Bose–Hubbard model on the Union Jack lattice at filling 1

Each site of the infinite Union Jack lattice (a square lattice of A sites, with a B site in every square joined to its corners) holds any number of bosons, n = b†b. An A site (1/2 of all) has 4 square bonds and 4 diagonal bonds, and a B site has 4 diagonal bonds.
H = −Σ_square K_ij − ¼ Σ_diagonal K_ij + Σ u_i, with K_ij = b_i†b_j + h.c. and u = 3n(n − 1), to which B sites add (3/2)n.
Bound e, the lowest energy per site at mean density ⟨n⟩ = 1.

Bounds and percentage ranges are rounded outwards (lower ends down, upper ends up). Gaps and other percentages come from the printed numbers.

Anderson's bound writes H as a sum of overlapping cluster Hamiltonians h, each at least its lowest level. A chemical potential handles the density: replacing u by v = u − 0.72n shifts e by −0.72. Each h conserves N = Σ n, so small N can be diagonalized (levels at or near the minimum are rounded down, to certified floors). For the tail of large N, h is bounded by a sum of one-site floors, since ±K_ij ≤ n_i + n_j.
A square bond has h = −K₁₂ + 0.2(v₁ + v₂). On |1, 1⟩, |2, 0⟩ (symmetrized) it is [−0.288, −2; −2, 0.912]. For N = 0…4 the lowest levels are 0, −1.144, −1.776, −1.8321, −1.31. For whole n the floor is 0.6n² − 1.744n ≥ n − 3.088 on each end, so h ≥ N − 6.176, which is at least −1.176 from N = 5 on.
A diagonal bond, from A to B, has h = −¼K₁₂ + 0.05v₁ + ¼v₂. On |0, 2⟩, |1, 1⟩, |2, 0⟩ it is [1.89, −¼√2, 0; −¼√2, 0.159, −¼√2; 0, −¼√2, 0.228]. For N = 0…3 the lowest levels are 0, −0.1959, −0.1959, 0.035. For whole n the floor is 0.15n² − 0.436n ≥ 0.6n − 1.758 on A and 0.75n² − 0.805n ≥ 0.6n − 0.655 on B, so h ≥ 0.6N − 2.413, which is at least −0.013 from N = 4 on.
So e ≥ 0.72 − 1.8321 + 2 × (−0.1959) ≥ −1.504.

Trial states bound e from above. The best Gutzwiller product of one-site states that was found has probabilities P(0), P(1), … ≈ 0.124, 0.492, 0.320, 0.060, 0.004, <0.001, … with |⟨b⟩| = 1.08 on A, and 0.361, 0.608, 0.031, <0.001, … with |⟨b⟩| = 0.67 on B. From its unrounded amplitudes, on-site energy 2.179 and hopping −3.061 give e ≤ −0.882. Products of clusters of 2 and 1 sites, holding 1/4 of the square bonds, give −0.890. Those of 3 and 1 sites, holding 1/3 of the square bonds, give −0.893. Those of 4 and 1 sites, holding 1/2 of the square bonds, give −0.900.

In the table, a cluster's bonds first have equal weights within a class, each with its share of its ends. Then each u, n and bond gets its own weight. The chemical potential is optimized for every entry. Sectors up to the listed N (lower for a row's smaller clusters) are certified one by one, on symmetric states, which hold the lowest level by Perron–Frobenius. A star is all the bonds at one site. An asterisk means that the tail's floor is reached, so a higher N could do better. Gaps from the reweighted bounds to −0.900 are relative to T = 3.07, the size of the hopping energy in the cluster product.
clusters | sites | N ≤ | states in the largest sector | e ≥ (equal) | e ≥ (reweighted) | gap | seconds
bonds | 2, 2 | 24 | 25 | −1.504 | −1.441* | 18% | 0.2
triangles | 3 | 8 | 25 | −1.290 | −1.290 | 13% | 0.05
two triangles on one bond | 4, 4 | 10 | 161 | −1.220 | −1.177 | 9.0% | 0.4
stars | 9, 5 | 27 | 151832 | −1.065 | −1.034 | 4.4% | 130

Once averaged over the lattice's symmetries, a state has the same ⟨n⟩, ⟨u⟩ and ⟨K⟩ throughout each class, and reweighting exploits that. The optimum of the equally weighted stars has these uncertified averages:
part | averages | its best share of the class's u or K
α: 1 A site of degree 8 | ⟨n⟩ = 1.35, ⟨u⟩ = 3.21 | 0.63
β: 4 A sites of degree 1 | ⟨n⟩ = 1.39, ⟨u⟩ = 3.32 | 0.37
γ: 4 B sites of degree 1 | ⟨n⟩ = 0.67, ⟨u⟩ = 1.18 | 0.98
4 square bonds α–β | ⟨K⟩ = 2.48 | 1.00
4 diagonal bonds α–γ | ⟨K⟩ = 1.45 | 0.98
δ: 1 B site of degree 4 | ⟨n⟩ = 0.65, ⟨u⟩ = 1.11 | 0.02
ε: 4 A sites of degree 1 | ⟨n⟩ = 1.09, ⟨u⟩ = 1.36 | <0.01
4 diagonal bonds δ–ε | ⟨K⟩ = 1.29 | 0.02
After reweighting, ⟨u⟩ = 2.64 to 3.05 on A sites, ⟨u⟩ = 1.16 on B sites, ⟨K⟩ = 2.41 on square bonds and ⟨K⟩ = 1.47 on diagonal bonds. Leaving the weights of n, of u or of the bonds unoptimized gives −1.050, −1.058 or −1.049. With all weights free, also making equivalent sites agree on every P(n) up to n = 4 gives −1.033. Thus −1.033 ≤ e ≤ −0.900, and the Gutzwiller bound is too high by 0.58% to 5.0% of T.

With the hopping scaled by s, using reweighted two triangles on one bond:
s | e ≥ | Gutzwiller e ≤ | its largest |⟨b⟩|
1/4 | 0.628 | 0.749 | 0.29
1/2 | 0.225 | 0.425 | 0.88
3/4 | −0.407 | −0.163 | 1.01
5/4 | −2.029 | −1.683 | 1.13
3/2 | −2.931 | −2.540 | 1.17
2 | −4.796 | −4.364 | 1.22
As e is concave in s, the true hopping energy at s = 1 is at least (−4.796 + 0.9)/1 = −3.896 and at most (−0.9 − 0.225)/0.5 = −2.25.